Three different atoms in a one-dimensional trap

Atoms A, B and C of masses 1, 4 and 2 move on a continuous line, each in a harmonic trap with ħ = ω = 1. Pairs repel by gδ(x − x′), with g(AB) = 1, g(AC) = 3 and g(BC) = 10. E is the lowest level of odd parity of the internal motion, without the centre of mass's ½.

Bounds are rounded outwards (lower ones down, upper ones up). Gaps come from the printed numbers.

In mass-scaled coordinates this is a plane oscillator, where a pair of reduced mass μ makes a δ line of strength γ = g√μ: 1√(4/5) = 0.89443 for AB, 3√(2/3) = 2.4495 for AC and 10√(4/3) = 11.547 for BC. Each ordering fills a wedge of angle φ, with cos²φ = (4/5) × (2/3)/1² = 8/15 (43.089°) for BAC, cos²φ = (4/5) × (4/3)/4² = 1/15 (75.037°) for ABC and cos²φ = (2/3) × (4/3)/2² = 2/9 (61.874°) for ACB. Free levels are 2, 2, 4, 4, 4, 4, 6, 6, …, and hard cores on all three pairs give 1 + 180°/75.037° in ABC, so 2 ≤ E ≤ 3.399.

In the free states with (1, 0) and (0, 1) quanta along and across AB, √π V = 0.89443 × [[1, 0], [0, 0]] + 2.4495 × [[8/15, 0.4989], [0.4989, 7/15]] + 11.547 × [[1/15, −0.2494], [−0.2494, 14/15]] ≈ [[2.971, −1.658], [−1.658, 11.920]], with eigenvalues 2.674 and 12.217, so first order estimates 2 + 2.674/√π = 3.509, beyond even the hard-core value.

Weinstein weakens each line by letting it act on only n Hermite modes. With G their free resolvent, each negative eigenvalue of 1/γ + G(ε) is a level lifted above ε. Take ε = 2.76 and the mode x exp(−x²/2), which leaves 1.26 for the motion across. On one line G = Γ(−0.38)/2Γ(0.12) = −0.2418. Between lines whose directions differ by θ, √π G = Σⱼ C(2j, j) 4⁻ʲ cos²ʲ⁻¹θ (cos²θ − 2j sin²θ)/(2j + 2 − ε):
AB and AC, θ = 43.089°: √(8/15) × [−1/0.76 − (1/5)/1.24 − (4/15)/3.24 − (136/675)/5.24 − (448/3375)/7.24 + …], so the whole series gives G = −0.6732
AB and BC, θ = 75.037°: √(1/15) × [−1/0.76 − (9/10)/1.24 − (11/120)/3.24 − (83/10800)/5.24 − 0.000600/7.24 + …], so G = −0.3018
AC and BC, θ = 180° − 61.874°: −√(2/9) × [−1/0.76 − (2/3)/1.24 − (13/54)/3.24 − (50/729)/5.24 − (35/1944)/7.24 + …], so G = 0.5170.
On AB, AC and BC, 1/γ + G = [[1.1180 − 0.2418, −0.6732, −0.3018], [−0.6732, 0.4082 − 0.2418, 0.5170], [−0.3018, 0.5170, 0.0866 − 0.2418]], with eigenvalues −0.561, −0.010 and 1.46. Of two free levels under 2.76, none can stay, so E ≥ 2.76. At 2.81, [[0.933, −0.643, −0.294], [−0.643, 0.224, 0.502], [−0.294, 0.502, −0.098]] lifts one of two, too few.

Rayleigh–Ritz with polynomials in each wedge's polar coordinates gives upper bounds. Gaps are relative to the shift from 2, about 0.777.
n | trial functions | lower | upper | gap | time
1 | 6 | 2.76 | 2.95 | 24% | 0.13 s
2 | 18 | 2.7756 | 2.7791 | 0.45% | 0.14 s
4 | 60 | 2.77665 | 2.77687 | 0.028% | 0.16 s
8 | 126 | 2.776813 | 2.776854 | 0.0053% | 0.23 s
16 | 270 | 2.7768441 | 2.7768520 | 0.0010% | 0.44 s
32 | 432 | 2.7768503 | 2.7768520 | 0.00022% | 1.2 s
So 2.7768503 ≤ E ≤ 2.7768520. Eight modes give 2.368 without AB (whose trial ⟨V⟩ is 0.278), 2.318 without AC (whose trial ⟨V⟩ is 0.079) and 2.119 without BC (whose trial ⟨V⟩ is 0.023).

The same methods enclose the other low levels of this symmetry.
level | free | bounds (lower at n = 8) | all cores hard
second | 2 | [3.412491, 3.412567] | 1 + 180°/61.874° ≈ 3.909 in ACB
third | 4 | [4.172330, 4.172336] | 1 + 180°/43.089° ≈ 5.177 in BAC
fourth | 4 | [4.72277, 4.72290] | 3 + 180°/75.037° ≈ 5.399 in ABC
fifth | 4 | [5.32971, 5.32994] | 1 + 360°/75.037° ≈ 5.798 in ABC
sixth | 4 | [5.372762, 5.372852] | 3 + 180°/61.874° ≈ 5.909 in ACB

Scaling all couplings:
g(AB), g(AC), g(BC) | lower at n = 16 | upper
0.1, 0.3, 1 | 2.1387815 | 2.1387817
0.5, 1.5, 5 | 2.5182995 | 2.5183029
2, 6, 20 | 3.020667 | 3.020679
10, 30, 100 | 3.314131 | 3.314143